Cutting a C₂₂H₁₆ hydrocarbon with four hexagons into fragments: lower bounds in the Hubbard model

The molecule is C₂₂H₁₆, with the SMILES C=C1C(=CC2=CC=CC=C2)C=CC2=C1C=CC1=CC=CC=C12. Its 22 carbons, numbered in that order, have one π orbital each, and the 25 bonds are 1–2–…–10, 11–12–…–22, 2–14, 3–11, 5–10, 13–22 and 17–22. The Hamiltonian is H = −t Σ hᵢⱼ + U Σ nᵢ↑nᵢ↓, where hᵢⱼ = Σσ (c†ᵢσ cⱼσ + h.c.) hops along a bond. Here t = 1 and U = 3, so energies are in units of t.

We bound E₀, the lowest energy of this finite lattice model with 22 π electrons, using interacting pieces of at most six atoms.

Bounds are rounded outwards (lower ones down, upper ones up), unless marked “about”. Gaps and percentages come from the printed numbers.

From above, the best determinant found, which breaks spin symmetry with |n↑ − n↓| up to 0.80, gives −14.573 and a matrix-product state of bond dimension 300 gives E₀ ≤ −16.929, with a hopping energy of −26.6. For a lower bound, put xᵢ = nᵢ − 1 and qᵢ = xᵢ²/2. Since Σxᵢ = 0, the on-site terms equal 3Σqᵢ. If H is cut into pieces, E₀ is at least the sum of their lowest eigenvalues, each taken over all electron numbers N and spins S (Anderson's bound).

Start with the bonds. Each term is shared equally among those of the 25 pieces that contain it. Like pieces share a row.

piece | how many | N, S | energy ≥
−h₁₂ + 3q₁ + q₂ | 1 | 2, 0 | −1.2361
−h₂₃ + q₂ + q₃ | 5 | 2, 0 | −1.5616
−h₃₄ + q₃ + (3/2)q₄ | 10 | 2, 0 | −1.4704
−h₆₇ + (3/2)(q₆ + q₇) | 9 | 2, 0 | −1.3861

So E₀ ≥ −1.2361 − 5×1.5616 − 10×1.4704 − 9×1.3861 = −36.2230. The pieces' ground states disagree: ⟨q₂⟩ is 0.138 in {1, 2} but 0.189 in {2, 14} (the symmetry-averaged trial state has 0.154). Moving a little of a term to the piece where it contributes the higher energy raises the sum.

The next table tunes the shares, then adds a free-electron piece that spans the whole graph (its minimum is −Σ|one-electron levels|), and then lets overlapping pieces trade terms Sᵢ·Sⱼ, xᵢxⱼ and longer hops that cancel in the sum. A piece that lies inside a larger one is dropped. A linking piece is a bond that those rings miss, with its neighbours if that makes at most six.

pieces | how many | atoms in each | equal | tuned | free piece | trades | gap/hopping energy | seconds
bonds | 25 | 2 | −36.23 | −36.16 | −26.02 | −26.02 | 34% | 3.0
stars (an atom and its neighbours) | 21 | 3–4 | −22.12 | −19.87 | −19.87 | −19.73 | 11% | 6.1
connected triples | 35 | 3 | −24.33 | −22.59 | −21.53 | −21.46 | 17% | 10
hexagons with linking pieces | 7 | 4–6 | −20.74 | −19.61 | −19.26 | −18.96 | 7.6% | 16
connected sets of four | 56 | 4 | −24.31 | −19.48 | −19.48 | −18.74 | 6.8% | 81
bonds with all their neighbours | 24 | 4–6 | −21.93 | −19.14 | −19.14 | −18.23 | 4.9% | 88

For the bonds with all their neighbours, the three steps remove 56%, 0% and 18% of the equal shares' gap. The connected sets of four end above the hexagons with linking pieces, although the latter have up to six atoms. Without the free piece, the tuned bonds do worse than simply dropping U, which gives about −30.03.

Here is a whole certificate on the hexagons with linking pieces, with the shares from the column “free piece” rounded. A piece's slack is its mean in the trial state less its bound.

piece | copies | N, S | energy ≥ | slack
−h₁₂ − 0.5h₂₃ − 0.7h₂,₁₄ + 3q₁ + 2.9q₂ − 0.1q₃ + 0.4q₁₄ | 1 | 3, 1/2 or 5, 1/2 | −1.596 | 0.158
−0.5h₂₃ − 0.9h₃₄ − 0.7h₃,₁₁ − 0.1h₄₅ + 0.1q₂ + 3.4q₃ + 1.4q₄ − 0.1q₅ + 0.2q₁₁ | 1 | 5, 1/2 | −1.632 | 0.222
−0.1h₂,₁₄ − 0.3(h₃,₁₁ + h₁₃,₁₄) − 0.9h₁₁,₁₂ − 0.7h₁₂,₁₃ − 0.1q₃ + 2.8q₁₁ + 3q₁₂ + 1.9q₁₃ + 0.4q₁₄ | 1 | 6, 0 | −1.596 | 0.271
−0.1h₃₄ − 0.9h₄₅ − 0.7(h₅₆ + h₅,₁₀) − 0.2q₃ + 1.6q₄ + 3.6q₅ + 0.3(q₆ + q₁₀) | 1 | 4, 1 or 6, 1 | −1.777 | 0.287
−0.3(h₅₆ + h₅,₁₀) − (h₆₇ + h₇₈ + h₈₉ + h₉,₁₀) − 0.5q₅ + 2.7(q₆ + q₁₀) + 3(q₇ + q₈ + q₉) | 1 | 6, 0 | −3.455 | 0.110
−0.3(h₁₃,₁₄ + h₁₃,₂₂ + h₁₇,₂₂) − 0.8h₁₄,₁₅ − h₁₅,₁₆ − 0.7h₁₆,₁₇ + 1.1q₁₃ + 2.2q₁₄ + 3(q₁₅ + q₁₆) + 1.6q₁₇ + 1.4q₂₂ | 1 | 6, 0 | −2.286 | 0.538
−0.7h₁₇,₁₈ − 0.2h₁₇,₂₂ − (h₁₈,₁₉ + h₁₉,₂₀) − 0.9h₂₀,₂₁ − 0.6h₂₁,₂₂ + 1.4q₁₇ + 3(q₁₈ + q₁₉ + q₂₀ + q₂₁) + 1.6q₂₂ | 1 | 6, 0 | −3.058 | 0.311
−0.2(h₂,₁₄ + h₁₄,₁₅) − 0.1(h₁₁,₁₂ + h₂₀,₂₁) − 0.3(h₁₂,₁₃ + h₁₆,₁₇ + h₁₇,₁₈) − 0.4(h₁₃,₁₄ + h₂₁,₂₂) − 0.7h₁₃,₂₂ − 0.5h₁₇,₂₂ | 1 | free | −3.982 | 0.556

So E₀ ≥ −1.596 − 1.632 − 1.596 − 1.777 − 3.455 − 2.286 − 3.058 − 3.982 = −19.382. The slacks add up to 2.453, which is this certificate's gap, and 23% of that lies in the free piece. The best entry in the table of all the cuts gives −18.23 ≤ E₀ ≤ −16.929.